Handy–Bessis bounds for the potential 1/r inside a hard wall at r = 1 (three dimensions, ℓ = 1)

A particle in three dimensions has H = p² + V(r) inside a hard wall at r = 1, with V = 1/r and ħ = 2m = 1. Its angular momentum is ℓ = 1. Bound the lowest level of this sector, E₀.

Bounds, including derived ones, are rounded outwards (lower ones down, upper ones up). Widths and widening factors come from the printed numbers.

The reduced radial function u obeys −u″ + Uu = Eu, with U = 2r⁻² + r⁻¹, and vanishes at the origin like r². The lowest state has no node, so μₜ = ∫rᵗ Gu dr, with G = r², are the moments of a positive measure. For a test function Gh, (H − E)Gh = GR with
  R = −h″ − 4r⁻¹h′ + (r⁻¹ − E)h.
At E = E₀, ∫GRu dr = −σh(1), where σ = r² |u′| at r = 1. Taking h = rᵗ gives
  −Eμₜ + μₜ₋₁ − t(t + 3)μₜ₋₂ + σ = 0
With μ₀ = 1, in terms of E and μ₁,
  σ = −0.2 + 0.8E + 0.2Eμ₁
  μ₋₁ = 0.2 + 0.2E − 0.2Eμ₁

Their Hankel matrix must be positive, also when weighted by r⁻¹ − 1. Where that fails, some h has R > 0 and is not negative at a wall, which the integral above forbids at E₀. At E = 21.2,
  h = −r⁴ + 7r³ − 10r² + 0.4r + 3.601
  h′ = −4r³ + 21r² − 20r + 0.4
  h″ = −12r² + 42r − 20
  R = 21.2r⁴ − 149.4r³ + 247r² − 144.48r + 24.0588 + 2.001r⁻¹
R is positive for 0 < r < 1, with minimum 0.030 at r ≈ 0.559. As h > 0 too, the local energy E + R/h exceeds E, and E₀ > 21.2 (Barta).
At E = 22.3,
  h = r⁴ − 5r³ + 6.8r² − 1.7r − 1.0999
  h′ = 4r³ − 15r² + 13.6r − 1.7
  h″ = 12r² − 30r + 13.6
  R = −22.3r⁴ + 112.5r³ − 184.64r² + 134.71r − 45.17223 + 5.7001r⁻¹
R is positive for 0 < r < 1, with minimum 0.0044 at r ≈ 0.762. Here h(1) = 0.0001, and h changes sign just inside the wall. Kept only where h < 0, so that hR < 0, the test function is a trial state of energy below E, so E₀ < 22.3.
The table has the best bounds found as more moments are used, each with an exactly checked h. Diagonalization guides the search for E. The interval's width is relative to the first excitation energy in this sector, E₁ − E₀ ≈ 40.0.

moments up to | matrix size | E₀ | width | seconds
r² | 2 | ≥ 19.4 | — | 0.02
r⁴ | 3 | [21.4, 22.24] | 0.021 | 0.03
r⁶ | 4 | [22.025, 22.048] | 5.8×10⁻⁴ | 0.03
r⁸ | 5 | [22.03129, 22.03164] | 8.8×10⁻⁶ | 0.03
r¹⁰ | 6 | [22.0315341, 22.0315379] | 9.5×10⁻⁸ | 0.03

With moments up to r⁴: leaving out the matrix weighted by r⁻¹ − 1 widens the interval to [21.1, 24.4], by a factor of 3.9.

E₀ is concave in the coefficient of r⁻¹ in V, with slope ⟨r⁻¹⟩. The same method gives E₀ ≥ 21.481365 at 0.7 and E₀ ≥ 22.579974 at 1.3. The chords to E₀ ≤ 22.0315379 at 1 put ⟨r⁻¹⟩ in [1.8281, 1.8340], and diagonalization gives 1.8310.

Let E* be the lowest level for ℓ = 2. With test functions r³ h,
  R = −h″ − 6r⁻¹h′ + (r⁻¹ − E)h
  −Eμₜ + μₜ₋₁ − t(t + 5)μₜ₋₂ + σ = 0
  σ = (−1 + 6E + Eμ₁)/7
  μ₋₁ = (1 + E − Eμ₁)/7
At E = 34,
  h = −r⁴ + 3.7r³ − 3.7r² − 0.17r + 1.1703
  h′ = −4r³ + 11.1r² − 7.4r − 0.17
  h″ = −12r² + 22.2r − 7.4
  R = 34r⁴ − 126.8r³ + 165.5r² − 86.72r + 11.8398 + 2.1903r⁻¹
R is positive for 0 < r < 1. Also h > 0, so E* > 34.
At E = 35,
  h = r⁴ − 3.63r³ + 4.08r² − 1.006r − 0.44397
  h′ = 4r³ − 10.89r² + 8.16r − 1.006
  h″ = 12r² − 21.78r + 8.16
  R = −35r⁴ + 128.05r³ − 182.43r² + 126.41r − 42.58705 + 5.59203r⁻¹
R is positive for 0 < r < 1, with minimum 0.0011 at r ≈ 0.814. Here h(1) = 0.00003, and h changes sign just inside the wall, so E* < 35.
Moments up to r¹⁰ put E* in [34.8473049, 34.8473082], and E* − E₀ in [12.8157670, 12.8157741].